Second-order bounds on the dipole moment μ_z of fluorosilane

Fluorosilane, H₃SiF, has Si–F in that order along the threefold axis z, and one H in the yz plane. It has Si–H = 1.49 Å, Si–F = 1.63 Å and ∠HSiF = 109°. Ĥ is the Coulomb Hamiltonian of 14 electrons (12 more are frozen) in 9 orbitals: 5a₁² 6a₁² 2e⁴ 7a₁² 3e⁴ of Hartree–Fock (RHF) in cc-pVDZ, and the lowest 2 of the 4 virtual combinations closest to the STO-3G space. Its rounded integrals define a finite-basis problem, not the continuum one. Energies are in Eh, with totals counted from E(RHF) = −390.162 Eh. The Fock levels are 5a₁ −1.577 (90% on F), 6a₁ −0.769 (43% on F), 2e −0.655 (89% on F), 7a₁ −0.632 (44% on F), 3e −0.490 (64% on H), 8a₁ 0.379 (66% on Si) and 9a₁ 0.433 (61% on Si). Percentages are uncertified weights of orbitals on sets of like atoms and, below, of vectors in excitations i → a of the RHF determinant (only the largest are listed).

ψ is the lowest of 302 ¹A′ states (in Cs), and A is the dipole moment μ_z, Σqz over all charges q, about the centre of nuclear charge (in D). Operators are projected on these states. Enclose ⟨A⟩ in ψ with a width quadratic in the error of the trial states φ: the normalized Møller–Plesset wavefunctions through a given order. A sharp floor under the second level may be used. Bounds are rounded outwards. Widths are taken from the printed bounds; other table entries, intermediate steps and diagnostics use unrounded values.

As exceptions, shares of the width and ratios quoted in the text come from the printed numbers. The bound s on the sine of φ's angle to ψ is rounded up.

The one-electron matrix of A has the rounded eigenvalues −6.89, −5.18 (×2), −3.99, −0.07, 4.2 (×2), 4.88, 5.46, and the frozen electrons add 13.63. Filling the unrounded ones from either end with 7 pairs gives A₋ = −12.3 ≤ A ≤ A₊ = 32.7. The second ¹A′ level (55% 3e → 8a₁), rounded down, is β = 0.514. A verified Cholesky factorization of Ĥ − β plus a rank-one term proves that only ψ lies below it (this step needs the whole matrix, and is not timed below). Let E and a be the means in φ, r = (Ĥ − E)φ, σ = ‖r‖ and f = (A − a)φ. By Temple and Eckart, the sine of φ's angle to ψ is at most s = σ/√(σ² + (β − E)²).

For x ⊥ φ, subtracting [Ĥ, |x⟩⟨φ| − |φ⟩⟨x|] from A leaves ⟨A⟩ unchanged since ψ is an eigenstate (the hypervirial theorem). In φ, the mean becomes a′ = a − 2⟨r, x⟩ and the spread ρ = ‖f − Kx‖, where K is Ĥ − E projected off φ. Splitting ψ along and across φ then puts ⟨A⟩ between a′ ∓ 2sρ + s²(A∓ − a′ ∓ 2σ‖x‖), and solving Kx ≈ f removes the term linear in s.

Order 2 has E = −0.0171 and σ = 0.01349, so s = 0.01349/√(0.01349² + 0.5311²) ≈ 0.0254. It has a = −1.6122, ‖f‖ = 3.678 and ⟨r, f⟩ = −0.0168. On f, K has mean 0.73140 and root mean square 0.74107, so the best multiple is x = (0.73140/0.74107²) f = 1.33 f, with ρ = 3.678×√(1 − (0.73140/0.74107)²) ≈ 0.592. With x minimizing ρ among m vectors f, Kf, …:
m | ms | ρ | ‖x‖ | a′ | 2sρ | lower | upper
0 | – | 3.68 | 0 | −1.6122 | 0.187 | −1.81 | −1.40
1 | 2 | 0.592 | 4.90 | −1.5676 | 0.0301 | −1.605 | −1.515
2 | 5 | 0.186 | 5.09 | −1.5659 | 0.00945 | −1.583 | −1.534
4 | 9 | 0.0631 | 5.12 | −1.5659 | 0.00320 | −1.577 | −1.540
8 | 13 | 0.00357 | 5.12 | −1.5657 | 0.000181 | −1.573 | −1.543
16 | 18 | 1.38×10⁻⁵ | 5.12 | −1.5657 | 7.02×10⁻⁷ | −1.573 | −1.543

At m = 8 the bounds are −1.5657 − 0.000181 − 0.000645×(10.73 + 0.14) and −1.5657 + 0.000181 + 0.000645×(34.27 + 0.14). The two terms in ρ are then 1.2% of the width, against 91% at m = 0. The last x is 88% 7a₁ → 8a₁ and 8.6% 7a₁ → 9a₁, and its largest contributions to a′ − a are 0.025 (7a₁ → 8a₁), 0.0069 (7a₁ → 9a₁) and 0.0065 (6a₁ 7a₁ → 8a₁²).

Diagonalization gives −1.56543, from which these errors are counted. Each row uses the first m within 15% of its best width, and the last column divides its width by 0.130, the distance from RHF's −1.695 to the uncertified true −1.565 (A₋ or A₊ marks a bound no better than that):
φ | dimension | σ | s | error of a | of the last a′ | width at m = 0 | m used | lower | upper | relative width
RHF | 1 | 0.176 | 0.324 | −0.13 | −0.030 | 9.7 | 2 | −3.2 | 2.5 | 44
order 1 | 76 | 0.0419 | 0.0788 | −0.11 | −0.0019 | 1.6 | 4 | −1.65 | −1.34 | 2.4
order 2 | 302 | 0.0135 | 0.0254 | −0.047 | −0.00027 | 0.41 | 8 | −1.573 | −1.543 | 0.23
order 3 | 302 | 0.00482 | 0.00909 | −0.018 | −4.2×10⁻⁵ | 0.15 | 8 | −1.5665 | −1.5625 | 0.031
order 4 | 302 | 0.00180 | 0.00339 | −0.0069 | −6.5×10⁻⁶ | 0.052 | 8 | −1.56558 | −1.56502 | 0.0043

From order 1 to order 4, s falls 23-fold, the plain width 31-fold and the corrected one 550-fold. The RHF value, −1.694528, is first excluded by order 1, and order 4 proves that correlation in this space raises ⟨A⟩ by 0.12894 to 0.12951 D. ⟨A⟩ is negative, as order 1 is the first to prove. Of the uncertified shift, 0.130, changes of occupation (chiefly 6a₁ −0.005, 7a₁ −0.007, 3e −0.007, 8a₁ +0.012 and 9a₁ +0.008) supply 0.033. The other 0.097 is off-diagonal, A_pq times the density matrix, with its largest terms from 7a₁–8a₁ (2×2.51×0.0127 ≈ 0.064), 6a₁–7a₁ (2×4.77×0.00249 ≈ 0.024) and 7a₁–9a₁ (2×0.856×0.0108 ≈ 0.018).

Changing Si–F from 1.63 Å, with new orbitals, order 4 gives:
Si–F | RHF | range | s | m | ρ | a′ | lower | upper
1.90 Å | −3.04 | [−14.4, 35.7] | 0.0084 | 8 | 0.0063 | −2.7175 | −2.7184 | −2.7146
2.20 Å | −4.52 | [−16.4, 39.4] | 0.021 | 8 | 0.016 | −3.788 | −3.794 | −3.768
2.60 Å | −6.4 | [−18.7, 44.7] | 0.056 | 8 | 0.040 | −4.78 | −4.83 | −4.61

So ⟨A⟩ falls at each step from 1.63 Å to 2.60 Å.